Contact forces on a line: energy bounds for ABC with masses 2 : 3 : 4

Particles on a continuous line, at zero total momentum, have H = Σpᵢ²/2mᵢ − Σgᵢⱼ δ(xᵢ − xⱼ), with ħ = 1, masses m_A = 2, m_B = 3 and m_C = 4, and couplings g_AC = 1, g_BC = 4 and g_AB = 1, 2 or 5. Bound the bottom E of the spectrum of ABC, and test its stability.

Bounds given as decimals are rounded outwards (lower ones down, upper ones up), and decimal values of ε down. Percentages come from the printed numbers.

Pairs. If the kinetic energy is shared out as Σaᵢⱼpᵢⱼ², with pᵢⱼ conjugate to xᵢ − xⱼ, each attractive pair contributes at least −g²/4a. With μ the reduced mass, the naive a = 1/(4μ) drops the pairs' overall motion, and Hall and Post's a = (mᵢ + mⱼ)/(2μΣm) does not. Their optimized version also mixes spectators' momenta into each pᵢⱼ (particles are numbered alphabetically). Percentages are gaps to the best upper bound, relative to its size.
For g_AB = 1, the attractive pairs AB, AC and BC get a = (5/24, 3/16, 7/48) and E ≥ −6/5 − 4/3 − 192/7 ≥ −29.97 (84%), or a = (25/108, 1/4, 49/216) and E ≥ −27/25 − 1 − 864/49 ≥ −19.72 (21%). With p₁₂ = (p₁ − p₂)/2 − (13/32)p₃, p₁₃ = (p₁ − p₃)/2 − (20/47)p₂ and p₂₃ = (p₂ − p₃)/2 − (1/16)p₁, the shares can be a = (0.1732, 0.1773, 0.2891), rounded down, and E ≥ −16.69 (2.5%).
For g_AB = 2, the attractive pairs AB, AC and BC get a = (5/24, 3/16, 7/48) and E ≥ −24/5 − 4/3 − 192/7 ≥ −33.57 (75%), or a = (25/108, 1/4, 49/216) and E ≥ −108/25 − 1 − 864/49 ≥ −22.96 (20%). With p₁₂ = (p₁ − p₂)/2 − (1/3)p₃, p₁₃ = (p₁ − p₃)/2 − (1/3)p₂ and p₂₃ = (p₂ − p₃)/2, the shares can be a = (0.2603, 0.1239, 0.2809), rounded down, and E ≥ −20.10 (5.0%).
For g_AB = 5, the attractive pairs AB, AC and BC get a = (5/24, 3/16, 7/48) and E ≥ −30 − 4/3 − 192/7 = −1234/21 (72%), or a = (25/108, 1/4, 49/216) and E ≥ −27 − 1 − 864/49 = −2236/49 (34%). With p₁₂ = (p₁ − p₂)/2 − (3/13)p₃, p₁₃ = (p₁ − p₃)/2 − (3/32)p₂ and p₂₃ = (p₂ − p₃)/2 + (3/20)p₁, the shares can be a = (0.35868, 0.076547, 0.25303), rounded down, and E ≥ −36.50 (6.9%).

Orderings. Cut space into the orderings of the particles, and split each contact's g into shares y and y′ for the two orderings that meet there. In one ordering, give the particles numbers u that step up by y from left to right. Completing the squares |∂ᵢΨ + 2mᵢuᵢΨ|², with Σmu shifted to 0, absorbs those shares and leaves the energy ε = −2[Σmu² − (Σmu)²/Σm], so E ≥ min ε. One choice is y = g/2. Another is Barta's, 2mᵢuᵢ = −∂ᵢ ln ψ for ψ = exp(−Σκᵢⱼ|xᵢ − xⱼ|) with κ = μg, and then ε is ψ's local energy. Mirror images are counted together.
For g_AB = 1, κ = 6/5 (AB), 4/3 (AC) and 48/7 (BC).
ordering | ε for y = g/2 | 2mu from ψ | its ε
ABC | −199/9 | −38/15, −198/35, 172/21 | −15.33
ACB | −175/9 | −38/15, −116/21, 282/35 | −341/21
BAC | −31/9 | −282/35, −2/15, 172/21 | −19.21
Halving is limited by ABC, where u = (0, 1/2, 5/2) and E ≥ −2[103/4 − (23/2)²/9] = −199/9 (36%). Barta's choice is limited by BAC, and gives E ≥ −19.21 (18%).
For g_AB = 2, κ = 12/5 (AB), 4/3 (AC) and 48/7 (BC).
ordering | ε for y = g/2 | 2mu from ψ | its ε
ABC | −28 | −56/15, −156/35, 172/21 | −15.19
ACB | −175/9 | −56/15, −116/21, 324/35 | −21.59
BAC | −70/9 | −324/35, 16/15, 172/21 | −482/21
Halving is limited by ABC, where u = (0, 1, 3) and E ≥ −2[39 − 15²/9] = −28 (46%). Barta's choice is limited by BAC, and gives E ≥ −482/21 (20%).
For g_AB = 5, κ = 6 (AB), 4/3 (AC) and 48/7 (BC).
ordering | ε for y = g/2 | 2mu from ψ | its ε
ABC | −55 | −22/3, −6/7, 172/21 | −461/21
ACB | −175/9 | −22/3, −116/21, 90/7 | −941/21
BAC | −295/9 | −90/7, 14/3, 172/21 | −869/21
Halving is limited by ABC, where u = (0, 5/2, 9/2) and E ≥ −2[399/4 − (51/2)²/9] = −55 (61%). Barta's choice is limited by ACB, and gives E ≥ −941/21 (31%).

Best shares. Maximizing min ε, with y + y′ ≥ g at each contact, is a convex problem, whose solution is rounded here. The last column compares its multipliers with the orderings' probabilities in the best one-term trial state, each rounded so that they add up to 1. For g_AB = 1:
ordering | y | ε | probability
ABC | −0.213, 1.993 | −16.29 | 0.410 / 0.419
ACB | 0.033, 2.007 | −16.30 | 0.431 / 0.434
BAC | 1.213, 0.967 | −16.30 | 0.159 / 0.147
So E ≥ −16.30, and with six decimals in y, E ≥ −16.291 (0.098%, 0.06 s).
For g_AB = 2:
ordering | y | ε | probability
ABC | 0.337, 1.929 | −19.21 | 0.387 / 0.416
ACB | 0.317, 2.071 | −19.22 | 0.408 / 0.397
BAC | 1.663, 0.683 | −19.20 | 0.205 / 0.187
So E ≥ −19.22, and with six decimals in y, E ≥ −19.208 (0.36%, 0.01 s).
For g_AB = 5:
ordering | y | ε | probability
ABC | 2.05, 1.53 | −34.64 | 0.371 / 0.417
ACB | 1.02, 2.47 | −34.36 | 0.343 / 0.312
BAC | 2.95, −0.02 | −34.50 | 0.286 / 0.271
So E ≥ −34.64, and with six decimals in y, E ≥ −34.50 (1.1%, 0.02 s).

Upper bounds. The state exp(−Σ c × gap between neighbours) is continuous if each rate c depends only on the two groups that the gap separates, and an ordering then has weight Π1/c, as does its mirror image.
For g_AB = 1, ψ has c = 38/15 (A|BC), 282/35 (B|AC) and 172/21 (C|AB), and the weighted mean of its unrounded ε gives E ≤ −16.24. Rates (2.8, 8, 8.3) give −16.265, and a sum of six such terms gives −16.275 (1.4 s).
For g_AB = 2, ψ has c = 56/15 (A|BC), 324/35 (B|AC) and 172/21 (C|AB), and the weighted mean of its unrounded ε gives E ≤ −19.02. Rates (4, 8.9, 8.5) give −19.101, and a sum of six such terms gives −19.139 (1.0 s).
For g_AB = 5, ψ has c = 22/3 (A|BC), 90/7 (B|AC) and 172/21 (C|AB), and the weighted mean of its ε gives E ≤ −33.56. Rates (7.8, 12, 9) give −33.92, and a sum of six such terms gives −34.13 (0.8 s).

Result. The same method bounds the fragments, whose energies are the break-up thresholds. For g_AB = 1, −16.291 ≤ E ≤ −16.275. The thresholds obey E(BC) ≥ −96/7, E(AC) ≥ −2/3 and E(AB) ≥ −3/5, so ABC is stable by at least 2.5. For g_AB = 2, −19.208 ≤ E ≤ −19.139. The thresholds obey E(BC) ≥ −96/7, E(AB) ≥ −12/5 and E(AC) ≥ −2/3, so ABC is stable by at least 5.4. For g_AB = 5, −34.50 ≤ E ≤ −34.13. The thresholds obey E(AB) ≥ −15, E(BC) ≥ −96/7 and E(AC) ≥ −2/3, so ABC is stable by at least 19.